The low levels of Be₂He₂H¹²⁺ as a piece of the body-centred cubic lattice

Nuclei 1–5, of charges 4, 1, 2, 2, 4, are fixed at (0,0,1), (0,2,1), (1,1,0), (1,1,2) and (2,2,1), in units of 0.8/√3. An electron in ℝ³, at distances r₁, …, r₅ from them, has H = −½Δ − 4/r₁ − 1/r₂ − 2/r₃ − 2/r₄ − 4/r₅ in atomic units. Which levels lie below −10.125, and in what order?

Bounds are rounded outwards (lower ones down, upper ones up). Gaps come from the printed bounds.

The point group C₂v makes the sites within {1,5} and {3,4} equivalent. Its 4 symmetry sectors are named here by a function that belongs to each, about the centroid, (s) being the invariant one. The second level of (s) is called 2(s). One s orbital on each of the 5 sites spans 3×(s), (z) and (x+y), and the 15 p orbitals span 5×(s), 4×(z), 4×(x+y) and 2×(z(x+y)).

The table gives the distances Rᵢⱼ and, from their unrounded values, the potential of the other charges Zⱼ and ⟨H⟩ (rounded up) in each nucleus's own 1s orbital.
site | to 1 | to 2 | to 3 | to 4 | to 5 | Σ Zⱼ/Rᵢⱼ | 1s energy
1 | 0 | 0.924 | 0.8 | 0.8 | 1.31 | 9.14 | −17.1
2 | 0.924 | 0 | 0.8 | 0.8 | 0.924 | 13.7 | −9.71
3 | 0.8 | 0.8 | 0 | 0.924 | 0.8 | 13.4 | −14.0

By Birman–Schwinger, the levels below −(4.5)²/2 are as many as the eigenvalues above 4.5 of Σ ZᵢPᵢₙ/n, where Zᵢ is site i's charge and Pᵢₙ projects on its shell n of Sturmians (hydrogen orbitals with exponent 4.5) in the inner product of −½Δ + 10.125. Past shell N, replacing 1/n by 0 can only lower that count, and by 1/(N+1) only raise it. The larger count is finite once 13/(N+1) < 4.5, from N = 2 on. Interval arithmetic gives these numbers of levels in each sector, and of states in all:
N | (s) | (z) | (x+y) | others | states | time
2 | 1–8 | 0–4 | 0–4 | 0–1 | 1–17 | 10 ms
3 | 1–3 | 0–1 | 1 | 0 | 2–5 | 10 ms
4 | 2–3 | 1 | 1 | 0 | 4–5 | 20 ms
6 | 3 | 1 | 1 | 0 | 5 | 40 ms
So exactly 5 states, not counting spin, lie below −10.125.

Moving the exponent from 4.5 until a count changes encloses each level E.
level | N=4 (60 ms) | N=8 (0.2 s) | N=12 (1.8 s) | functions | last gap/(−E)
1(s) | [−19.4, −17.4] | [−18.59, −18.30] | [−18.510, −18.414] | 931 | 0.5%
2(s) | [−13.9, −10.7] | [−12.67, −12.16] | [−12.54, −12.36] | 931 | 1%
3(s) | [−11.3, −9.2] | [−11.107, −11.068] | [−11.099, −11.087] | 931 | 0.1%
1(z) | [−12.75, −11.86] | [−12.566, −12.503] | [−12.549, −12.528] | 811 | 0.2%
1(x+y) | [−18.4, −14.5] | [−17.09, −16.55] | [−16.95, −16.75] | 811 | 1%
Of 7 pairs of levels in different sectors, these columns order 5, 6 and 6. N = 12 proves 1(s) < 1(x+y) < (1(z), 2(s), overlapping) < 3(s).

The counts are also what Lehmann's method needs. If (H−λ)(H+10.125) is negative on the span of m independent trial functions of a sector, the top m of its counted levels lie above λ. With Ritz's upper bounds, even-tempered s, p, d and f Gaussians of that symmetry give
1(s) in [−18.47237, −18.47223], 2(s) in [−12.46652, −12.46604] and 3(s) in [−11.0968, −11.0949] (289 functions, 7.7 s);
1(z) in [−12.54155, −12.54120] (184 functions, 5.4 s).
Taking the better of each pair of bounds, 1(s) < 1(x+y) < 1(z) < 2(s) < 3(s).

The first excitation, to 1(x+y), costs between 1.52 and 1.73.

With all lengths times 2, N = 12 gives 1(s) in [−12.90, −12.26], 1(x+y) in [−12.88, −12.22], 1(z) in [−8.445, −8.397], 2(s) in [−9.26, −9.15] and 3(s) in [−7.222, −7.207]. So on the way 1(z) crosses 2(s).